Ground-state phase diagram of the hard-core lattice gas on the ruby lattice

The infinite ruby lattice has sites (−1,−1), (2,−1), (1,1), (3,1), (−1,2), (1,3), repeated with periods (5,0) and (0,5), with metric R² = x² + xy + y². Each site has an occupation n = 0 or 1, and H = Σ V nᵢnⱼ − Σ μ nᵢ, counting each pair once, with couplings labelled by symmetry class. No two particles may form a pair of class 1 or 2.

class | R² | example | pairs per site
1 | 3 | (2,−1) to (1,1) | 1
2 | 4 | (1,1) to (3,1) | 1
3 | 7 | (4,−1) to (1,1) | 1
5 | 12 | (−1,−1) to (1,1) | 1/2

Bound the ground-state energy per site, E₀, for all real V₃, V₅ and μ.

With spatial averages θ = ⟨n⟩ and P = ⟨nᵢnⱼ⟩, the energy per site is E = −μθ + V₃P₃ + (1/2)V₅P₅. An inequality that holds in every state of a small cluster can be averaged over all the cluster's symmetry images. That makes it a linear constraint on these moments in any configuration, periodic or not. Below, a, b, c, … are the values on a cluster's sites, in order, and brackets give the classes of their pairs.

On the pair a (4,−1), b (1,1) [in class 3], L₁ = ⟨a(1−b)⟩ = θ − P₃ ≥ 0.
On (−1,−1), (1,1) [in class 5], L₂ = ⟨a(1−b)⟩ = θ − P₅ ≥ 0.
On the equilateral triangle a (1,1), b (3,1), c (1,3) [all pairs excluded], only one particle fits, so L₃ = 1 − 3θ ≥ 0.
On the rectangle a (2,−1), b (4,−1), c (1,1), d (3,1) [ab, ac, bd, cd excluded; ad, bc in class 3], the integer N = a+b+c+d has ⟨N⟩ = 4θ and ⟨N²⟩ = 4θ + 4P₃, so (N−1)(N−2) ≥ 0 gives L₄ = 1 − 4θ + 2P₃ ≥ 0.
On a (1,−2), b (−1,−1), c (2,−1), d (−2,1), e (1,1), f (3,1), g (−1,2), k (1,3), add these lines, whose means follow the arrows:
  5(c + g) − (a + b + d + e) → 6θ
  −6(cf + gk) → −12P₃
  ag + be + cd → 3P₅
  ad + ae + bc + bg + de − 5cg → 0, in a further class 4, with R² = 9
Over 44 allowed states the least sum is −1, so L₅ = 1 + 6θ − 12P₃ + 3P₅ ≥ 0.

These, with the obvious P₃ ≥ 0 and P₅ ≥ 0, enclose a polytope with 8 vertices. As E is linear, its least value at a vertex bounds E₀ from below.

vertex | k with Lₖ = 0 | θ | P₃ | P₅ | E
I | 1, 2, 3, 5 | 1/3 | 1/3 | 1/3 | (2V₃ + V₅ − 2μ)/6
II | 1, 2 | 0 | 0 | 0 | 0
III | 3, 5 | 1/3 | 1/4 | 0 | (3V₃ − 4μ)/12
IV | 2, 3, 4 | 1/3 | 1/6 | 1/3 | (V₃ + V₅ − 2μ)/6
V | 3, 4 | 1/3 | 1/6 | 0 | (V₃ − 2μ)/6
VI | 4 | 1/4 | 0 | 0 | −μ/4
VII | 1, 5 | 1/6 | 1/6 | 0 | (V₃ − μ)/6
VIII | 2, 4 | 1/4 | 0 | 1/4 | (V₅ − 2μ)/8

Periodic structures realize these:
I: particles only where x ≡ 2, 3 mod 5 (6-site cell).
II: the empty lattice.
III: particles only where 2x − y ≡ 1, 4 mod 10 (12-site cell).
IV: particles only at (−1,−1), (1,1), (2,4), (3,6), with periods (5,0), (−5,10) (12-site cell).
V: particles only at (−1,−1), (−1,2), (1,3), (3,6), with periods (5,0), (−5,10) (12-site cell).
VI: particles only at (−1,−3), (1,1), (2,4), with periods (5,0), (−5,10) (12-site cell).
VII: particles only where y ≡ 2, 3 mod 10 (12-site cell).
VIII: particles only at (6,−2), (−1,−1), (1,1), (4,2), (−3,4), (3,6), with periods (10,0), (0,10) (24-site cell).

As all 8 are realized, the bound is always exact. A realized vertex is a ground state wherever no adjacent vertex (in brackets) is lower, for example:
II: 2V₃ + V₅ ≥ 2μ (I), μ ≤ 0 (VI), V₃ ≥ μ (VII), V₅ ≥ 2μ (VIII).
III: V₃ + 2V₅ ≥ 0 (I), V₃ ≤ 0 (V), 2μ ≥ V₃ (VII).
IV: V₃ ≥ 0 (I), V₅ ≤ 0 (V), 2μ ≥ 4V₃ + V₅ (VIII).
V: V₃ ≥ 0 (III), V₅ ≥ 0 (IV), μ ≥ 2V₃ (VI).
VI: μ ≥ 0 (II), 2V₃ ≥ μ (V), V₅ ≥ 0 (VIII).
VII: V₃ + V₅ ≥ μ (I), μ ≥ V₃ (II), V₃ ≥ 2μ (III).
VIII: 2μ ≥ V₅ (II), 4V₃ + V₅ ≥ 2μ (IV), V₅ ≤ 0 (VI).

The last table starts from the box in which each moment has its own range, and admits the Lₖ by cluster size. It counts the region's vertices and those that a structure realizes. The searches whose results were kept took 0.1 s, with candidate clusters and inequalities already listed.

inequalities | vertices | realized | relative volume
none | 8 | 1 | 106
up to 2 sites | 5 | 1 | 35.3
up to 3 sites | 5 | 2 | 1.31
up to 4 sites | 7 | 6 | 1.08
up to 8 sites | 8 | 8 | 1.00